Bottom of the lowest band, from local energies, in a one-dimensional lattice with a centre of inversion

A particle in the infinite continuum has H = −∇² + V, where

V = 0.6 C₁ − 0.2 C₂ + 0.1 C₃
C₁ = cos x
C₂ = cos 3x
C₃ = cos 5x

Here x is the position times the lattice's wave number b, and energies are in units of ħ²b²/2m. Bound the least energy E₀, which is measured from V's mean.

Bounds are rounded outwards (lower ones down, upper ones up). Percentages come from the printed numbers.

Term by term V ≥ −(0.6×1 + 0.2×1 + 0.1×1) = −0.9, and subdividing the cell proves V ≥ v = −0.552. To improve on E₀ ≥ −0.552, write H = (∇ + ∇S)†·(∇ + ∇S) + ε, with S real and periodic. Here ε = V + ∇²S − |∇S|² is the local energy of exp(−S). The first term is nonnegative and annihilates exp(−S), so min ε ≤ E₀ ≤ max ε (Barta).

Build S from C₁, C₂ and C₃. Each symmetrized wave C below has −∇²C = tC, so its coefficient in ∇Cᵢ·∇Cⱼ is that in CᵢCⱼ times (tᵢ + tⱼ − t)/2.

wave | t | size at most
C₁ | 1 | 1
C₂ | 9 | 1
C₃ | 25 | 1
C₄ = cos 2x | 4 | 1
C₅ = cos 4x | 16 | 1
C₆ = cos 6x | 36 | 1
C₇ = cos 8x | 64 | 1
C₈ = cos 10x | 100 | 1

C₁² = 1/2 + (1/2) C₄, so |∇C₁|² = 1/2 − (1/2) C₄
C₁C₂ = (1/2) C₄ + (1/2) C₅, so ∇C₁·∇C₂ = (3/2) C₄ − (3/2) C₅
C₁C₃ = (1/2) C₅ + (1/2) C₆, so ∇C₁·∇C₃ = (5/2) C₅ − (5/2) C₆
C₂² = 1/2 + (1/2) C₆, so |∇C₂|² = 9/2 − (9/2) C₆
C₂C₃ = (1/2) C₄ + (1/2) C₇, so ∇C₂·∇C₃ = (15/2) C₄ − (15/2) C₇
C₃² = 1/2 + (1/2) C₈, so |∇C₃|² = 25/2 − (25/2) C₈

For S = s₁C₁ + s₂C₂ + s₃C₃, ε has mean −0.5 s₁² − 4.5 s₂² − 12.5 s₃², and its terms include C₁ times 0.6 − s₁, C₂ times −0.2 − 9 s₂ and C₃ times 0.1 − 25 s₃.

The coefficients 0.6, −1/45 and 0.004 would make ∇²S cancel V. Tuned for a term-by-term estimate, S = 0.41 C₁ − 0.022 C₂ + 0.004 C₃ gives
ε = −0.086428 + 0.19 C₁ − 0.002 C₂ + 0.11243 C₄ − 0.03526 C₅ + 0.010378 C₆ − 0.00132 C₇ + 0.0002 C₈.
The waves add up to at most 0.3516 in size, so E₀ ≥ −0.439.

Tuned for the true minimum, S = 0.37 C₁ − 0.022 C₂ + 0.004 C₃ gives
ε = −0.070828 + 0.23 C₁ − 0.002 C₂ + 0.09419 C₄ − 0.03182 C₅ + 0.009578 C₆ − 0.00132 C₇ + 0.0002 C₈.
At x = π, ε ≈ −0.228, and subdivision proves −0.230 ≤ ε ≤ 0.23 everywhere.

Since min ε is concave in S, it can be maximized numerically, and then proved by subdivision. The listed waves join S in order of their terms' sizes in the last ε above. The shortfall is measured from the upper end of −0.15886 ≤ E₀ ≤ −0.15885, which Ritz's method and a Schur complement give in 55 fully symmetric functions (the ground state is positive, so it has that symmetry).

waves in S | rounded coefficients of C₁, C₂, C₃ | E₀ ≥ | relative shortfall | time
C₁, C₂ and C₃ | 0.37, −0.022, 0.004 | −0.2246 | 41% | 6 ms
+ C₄, C₅ | 0.54, −0.017, 0.003 | −0.1639 | 3.2% | 12 ms
+ C₆, C₇, C₈ | 0.55, −0.016, 0.004 | −0.1602 | 0.85% | 18 ms

Add one wave to C₁, C₂ and C₃ and optimize again. C₄ with a rounded coefficient of 0.044 gives E₀ ≥ −0.1761 (removing 74% of the shortfall), C₅ with −0.0065 gives −0.1878 (56%) and C₆ with 0.00071 gives −0.2110 (21%). C₇ and C₈ each remove little or nothing.

Second-order perturbation theory gives −0.6²×(1/2)/1 − 0.2²×(1/2)/9 − 0.1²×(1/2)/25 ≈ −0.1824, which is provably too low, by about 15% of |E₀|.